Is there a gap in a qutrit chain with the moves 01 ↔ 10, 02 ↔ 20 and 12 ↔ 22?

Each site of an infinite chain has the states |0⟩, |1⟩, |2⟩, and H = Σhᵢ, where hᵢ acts on 2 consecutive sites as P₁ + P₂ + P₃ + (1/2)P₄, with orthogonal projectors on
P₁: 2|01⟩ − |10⟩
P₂: 3|02⟩ − |20⟩
P₃: |12⟩ − |22⟩
P₄: the span of |11⟩, |21⟩
Bound Δ, the infimum of the positive spectrum over all finite defects and domain walls between zero-energy states.

All bounds are rounded outwards (lower ones down, upper ones up). The percentage after “at least” comes from the printed bounds, and is rounded down.

The moves conserve the count N(1) + N(2). Up to period 3, the repeating pattern on which no term acts is 0.

Upper bounds. H maps a finite defect in such patterns only to other shapes and positions of it, and any positive level among these is at least Δ (z is the Bloch phase per step, tried at ±1). A search of hundreds of defects for low levels gave these examples:
- …000 2 000… only hops, in steps of 1. On it 10H = 10 − 3z − 3z⁻¹. At z = 1 this is 2/5.
- …000 1 000… only hops, in steps of 1. On it 5H = 5 − 2z − 2z⁻¹. At z = 1 this is 1/5.

On 3 sites, h₁+h₂ splits the strings on which it acts into connected classes:
001 010 100: [[4,−2,0], [−2,5,−2], [0,−2,1]]/5, eigenvalues 0, 3/5, 7/5
002 020 200: [[9,−3,0], [−3,10,−3], [0,−3,1]]/10, eigenvalues 0, 7/10, 13/10
011 101 110: [[13,−4,0], [−4,10,−4], [0,−4,7]]/10, characteristic polynomial (x − 1)(100x² − 200x + 59), eigenvalues (10 − √41)/10, 1, (10 + √41)/10
012 022 102 120 202 220: [[13,−5,−4,0,0,0], [−5,14,0,0,−3,0], [−4,0,11,−3,0,0], [0,0,−3,6,0,−5], [0,−3,0,0,10,−3], [0,0,0,−5,−3,6]]/10, eigenvalues 0.000285, 0.625, 0.717, 1.28, …
021 201 210: [[14,−3,0], [−3,9,−4], [0,−4,7]]/10, characteristic polynomial 200x³ − 600x² + 524x − 119, eigenvalues 0.353, 1.07, 1.58
111 (and 1 more with this spectrum): 1
112 122 212 222: [[2,−1,0,0], [−1,2,0,−1], [0,0,2,−1], [0,−1,−1,2]]/2, characteristic polynomial (4x² − 6x + 1)(4x² − 10x + 5), eigenvalues (3 − √5)/4, (5 − √5)/4, (3 + √5)/4, (5 + √5)/4
121 221: [[2,−1], [−1,2]]/2, eigenvalues 1/2, 3/2

Lower bounds. Let εₘ be the least nonzero level of m consecutive terms with open ends. Terms more than 1 apart commute, so their products are ≥ 0, and ‖h‖ ≤ 1. Squaring the block and adding its translates, as Knabe did, then gives Δ ≥ (mεₘ − 1)/(m − 1), which no length below makes positive. A semidefinite program also finds a γ for which H² − γH splits into positive m-term pieces and positive distant products, so Δ ≥ γ.
m | largest matrix | εₘ ≥ | in the class of | unknowns in the program | γ | seconds
2 | 6 | 0.000284 | 012 | 5 | fails (≈ −0.51) | 0.02
3 | 16 | 0.000303 | 0012 | 54 | 0.199999 | 0.07
4 | 40 | 0.000303 | 00012 | – | not run | 0.02
5 | 120 | 0.000303 | 000012 | – | not run | 0.07
6 | 336 | 0.000303 | 0000012 | – | not run | 0.5

A short certificate, checked exactly, is M = (1/6){h₁,h₂} + (5/6){h₂,h₃} + {h₁,h₃} + ΣᵢΣ_P aᵢ(P) g(P) Pᵢ ≥ 0, where h = Σg(P) P:
projector | g | a₁, a₂, a₃ | g − Σa
P₁ | 1 | 1/15, 2/5, 1/3 | 1/5
P₂ | 1 | 1/8, 1/2, 7/40 | 1/5
P₃ | 1 | 1/3, 1/2, −1/30 | 1/5
P₄ | 1/2 | 1/4, 1/2, −9/20 | 1/5
The anticommutators have total weight 1 at each distance up to 2, as in H², and farther terms commute and have products ≥ 0. So the translates of M add up to at most H² − (1/5)H, and Δ ≥ 1/5. On the tightest classes of connected states on which a term acts, M is
0001 0010 0100 1000: [[20,−30,10,0], [−30,49,−21,2], [10,−21,14,−3], [0,2,−3,1]]/75, characteristic polynomial x²(225x² − 252x + 23), eigenvalues 0 (×2), (42 − √1189)/75, (42 + √1189)/75
the 12 strings connected to 0012: eigenvalues 2.84×10⁻⁶, 0.00612, 0.0236, 0.101, …

The certificate meets the last defect's level, so Δ = 1/5 exactly. The level ε₆ ≤ 0.000304, with 46, 51, 3, <1, ≈0, ≈0% of its energy on successive terms, lies at least 99% below Δ: the ends put it inside the bulk gap.